Casimir inequalities for the spin-(½, 1, 1) Heisenberg distorted diamond chain

Each cell n ∈ ℤ has spins aₙ, bₙ and cₙ of lengths ½, 1 and 1 (ħ = 1), and

H = Σₙ [2 (aₙ·bₙ + cₙ·aₙ₊₁) + 3 bₙ·cₙ + aₙ·cₙ + bₙ·aₙ₊₁].

Bound the ground-state energy per cell, e, in exact rationals by adding angular momenta.

Bounds and percentage ranges are rounded outwards (lower ends down, upper ends up), but a fraction's decimal after ≈ is rounded to the nearest. The gap and percentages come from the printed bounds.

Averaged over n, let x = ⟨aₙ·bₙ + cₙ·aₙ₊₁⟩/2, y = ⟨bₙ·cₙ⟩ and z = ⟨aₙ·cₙ + bₙ·aₙ₊₁⟩/2, so that e = 4x + 3y + 2z. A block here is two groups of spins, with one coupling inside each and one between them. The pairs in a group of total length A add up to [A(A + 1) − Σs(s + 1)]/2, and groups of lengths A ≥ B have a scalar product in [−B(A + 1), AB]. A block's lowest level, averaged over its images under the lattice's symmetries, is a linear inequality on the means, and a linear program combines these.

Single bonds give x ≥ −1, y ≥ −2 and z ≥ −1, so e ≥ −4 − 6 − 2 = −12.

Blocks of three spins:
- a₂·(c₁ + b₂) ≥ −½×(2 + 1), so x ≥ −3/4 (the last optimum had −1).
- b₁·(a₁ + c₁) ≥ −1×(3/2 + 1), so x + y ≥ −5/2 (was −3).
- (a₁ + b₁ + c₁)² ≥ 3/4 (spin ½ or more) puts its three pairs' sum at or above (3/4 − 3/4 − 2×2)/2, so x + y + z ≥ −2 (was −4).
Then e = x + (x + y) + 2(x + y + z) ≥ −3/4 − 5/2 − 4 = −29/4 = −7.25. An optimal point is x = −3/4, y = −7/4, z = 1/2. Such blocks of four, five or six gain nothing in x, y and z alone.

All two-group blocks of up to six among seven consecutive spins (ordered a₁, b₁, c₁, a₂, …), with 12 unknowns, stay at −29/4.

From above, take products of blocks in which two groups at full length are coupled to their least total spin. The projection theorem gives the moments, and a bond between blocks has their product. Periods of 1, 2 and 3 cells were searched.
- Single spins, repeated every two cells: point a₁, c₁, b₂ up and b₁, a₂, c₂ down. Then x = −1/2, y = −1 and z = 1/2, so e ≤ −4.
- Pairs, repeated every cell: couple b₁ with c₁ to a singlet, so that ⟨b₁·c₁⟩ = −2; point a₁ up. Then x = 0, y = −2 and z = 0, so e ≤ −6.
- Up to five spins, repeated every two cells: couple a₁ + c₁ (spin 3/2) with b₁ + a₂ (spin 3/2) to a singlet, so that, for example, ⟨a₁·a₂⟩ = −5/12, ⟨b₁·c₁⟩ = −5/3 and ⟨a₁·b₁⟩ = −5/6; couple b₂ with c₂ to a singlet, so that ⟨b₂·c₂⟩ = −2. Then x = (−2×5/6 + 2×0)/4 = −5/12, y = (−5/3 − 2)/2 = −11/6 and z = (2×1/2 + 2×0)/4 = 1/4, so e ≤ −20/3 ≈ −6.6667.

Numerically, weighted clusters of 9 spins certify e ≥ −6.951 (0.2 s for the best cluster tried), and a matrix-product state of bond dimension 32 certifies e ≤ −6.901 (3 s). The gap between the rational bounds −29/4 and −20/3 is 0.5833, about 8.5% of |e| ≈ 6.901. By the numerical bounds, the rational lower bound's own error is 51 to 60% of that gap.

The matrix-product state has x = −0.617, y = −1.721 and z = 0.365 (uncertified). Its excess over −29/4 is the sum of each inequality's slack times its multiplier:

inequality | slack | multiplier | product
x ≥ −3/4 | 0.133 | 1 | 0.133
x + y ≥ −5/2 | 0.162 | 1 | 0.162
x + y + z ≥ −2 | 0.027 | 2 | 0.054

These products, from the rounded means, add up to 0.349.

With coupling J on the z bonds, e = 4x + 3y + 2Jz. Other blocks then matter too:
- With b₁ + c₁ of length 0, 1 or 2, 4 a₁·(b₁ + c₁) + b₁·c₁ is at least 0 − 2 = −2, −4 − 1 = −5 or −6 + 1 = −5, so 4x + y + 4z ≥ −5.
- a₂·(b₁ + c₂) ≥ −½×(2 + 1), so z ≥ −3/4.

J | optimal x, y, z | e ≥
0 to 3/2 | −3/4, −7/4, 1/2 | −33/4 + J
3/2 to 2 | −3/4, −1, −1/4 | −6 − (1/2)J
2 to 12 | −1/4, −1, −3/4 | −4 − (3/2)J